A moment hierarchy for spins 1/2 on a polyhedron of 6 quadrilaterals and 12 pentagons

All 26 sites have spin s = 1/2. H = Σ J Sᵢ·Sⱼ over 42 bonds:
J = 1 on the path 1–2–…–26, 1–4, 1–26, 2–19, 3–6, 5–9, 7–14, 7–19, 8–12, 9–26, 10–24, 11–23, 12–21, 13–16, 15–18, 17–21, 20–26, 22–25
It has 6.7×10⁷ states and 12 site symmetries. Enclose its ground-state energy E₀.

Bounds are rounded outwards (lower ones down, upper ones up). Gaps and percentages come from the printed bounds.

Luttinger–Tisza. As a matrix, J + diag(μ) ⪰ 0 for μ = 2.47 on {1,2,5,6,10,11,13,14,17,18,22,25}, 2.93 on {3,4,15,16,23,24}, 2.72 on {7,9,12,19,21,26} and 2.65 on {8,20}. Then H + ½Σ μSᵢ² is a sum of squares, and E₀ ≥ −½Σ μ s(s+1) = −½(12×2.47×0.75 + 6×2.93×0.75 + 6×2.72×0.75 + 2×2.65×0.75) ≥ −25.815. With s² instead, unentangled states have ⟨H⟩ ≥ −8.605.

Or split H into solvable pieces and their symmetry images, and add up the minima. S(A) sums the spins on the sites A:
  0.5 S₇·S(6,8,14,19) ≥ −0.5×(1/2)×(2 + 1) = −0.75 [6 images]
  0.5 S₁·S(2,4,26) ≥ −0.5×(1/2)×(3/2 + 1) = −0.625 [12 images]
  0.5 S₃·S(2,4,6) ≥ −0.5×(1/2)×(3/2 + 1) = −0.625 [6 images]
  0.5 S₈·S(7,9,12) ≥ −0.5×(1/2)×(3/2 + 1) = −0.625; likewise S₂₀·S(19,21,26)
Pairs in several pieces get their full J: 2×0.5 = 1 on 1–2, 1–4, 1–26, 3–4, 7–8, 7–19 (and pairs equivalent by symmetry). So E₀ ≥ −6×0.75 − 12×0.625 − 6×0.625 − 2×0.625 = −17. Luttinger–Tisza's optimum would make 0.5 S₃·S(2,4,6) ≈ −1.10, below its minimum.

Singlets on 1–4, 2–3, 5–6, 7–8, 9–26, 10–24, 11–23, 12–21, 13–14, 15–18, 16–17, 19–20, 22–25 give E₀ ≤ −13×0.75 = −9.75.

Matrix-product states of spin 0 keeping 10, 30, 100 and 300 multiplets (9 s) certify E₀ ≤ −13.795, −13.902, −13.911 and −13.911. From below, minimize ⟨H⟩ over moments that obey ⟨O†O⟩ ≥ 0 for O in a growing span of operators, and two commutator conditions that any ground state meets. Quadratics are Sᵢ·Sⱼ, Sᵢ×Sⱼ and the symmetric traceless tensors SᵢᵃSⱼᵇ. Gaps are relative to the best trial energy, −13.911:
  the identity and the 26 spins, which is Luttinger–Tisza with the best μ (37 moments, <0.1 s): E₀ ≥ −25.748, gap 85%
  + quadratics on the 42 bonds (262 moments, 0.2 s): E₀ ≥ −15.334, gap 10%
  + quadratics on 126 pairs within distance 2 (1573 moments, 3 s): E₀ ≥ −14.991, gap 7.8%
  + ⟨[H, Sᵢ·Sⱼ×Sₖ]⟩ = 0 on connected sites (1573 moments, 3 s): E₀ ≥ −14.912, gap 7.2%
  + ⟨[O†, [H, O]]⟩ ≥ 0 on bonds (1573 moments, 3 s): E₀ ≥ −14.731, gap 5.9%
So −0.5666 ≤ E₀/26 ≤ −0.5350. Entanglement gains at least −8.605 + 13.911 = 5.306, and the enclosure's width, 0.82, is 15% of that.

The quadratics gain 10.757 in reaching −14.991. That bound falls to −15.169 (2% of the gain lost) without Sᵢ·Sⱼ, falls to −15.346 (3% of the gain lost) without Sᵢ×Sⱼ and falls to −15.004 (under 1% of the gain lost) without the tensors.

Uncertified mean ⟨Sᵢ·Sⱼ⟩ in the last relaxation (trial state in brackets), for 78 of the 325 pairs:
  distance 1: −0.448 (−0.526) on 6 pairs like 1–2, −0.389 (−0.389) on 12 pairs like 1–4, −0.255 (−0.110) on 12 pairs like 1–26, −0.414 (−0.401) on 3 pairs like 3–4, −0.357 (−0.358) on 6 pairs like 7–8, −0.308 (−0.474) on 3 pairs like 7–19
  distance 2: 0.218 (0.222) on 12 pairs like 1–3
  distance 3: −0.188 (−0.177) on 6 pairs like 1–6
  distance 4: −0.076 (−0.003) on 12 pairs like 1–11
  distance 5: 0.031 (0.003) on 6 pairs like 1–13
The pieces' gap of 22% arises as the trial state's unrounded correlations give 0.5 S₇·S(6,8,14,19) ≈ −0.53 against −0.75, 0.5 S₁·S(2,4,26) ≈ −0.51 against −0.625, 0.5 S₃·S(2,4,6) ≈ −0.59 against −0.625 and 0.5 S₈·S(7,9,12) ≈ −0.54 against −0.625.

With ⟨H⟩ at most the trial energy, quadratics and commutators certify that in any ground state ⟨Sᵢ·Sⱼ⟩, averaged over the 12 pairs like 1–26, is in [−0.441, −0.056], out of [−0.75, 0.25]. Likewise S(S+1) ≤ 11.8, so the total spin is at most 2.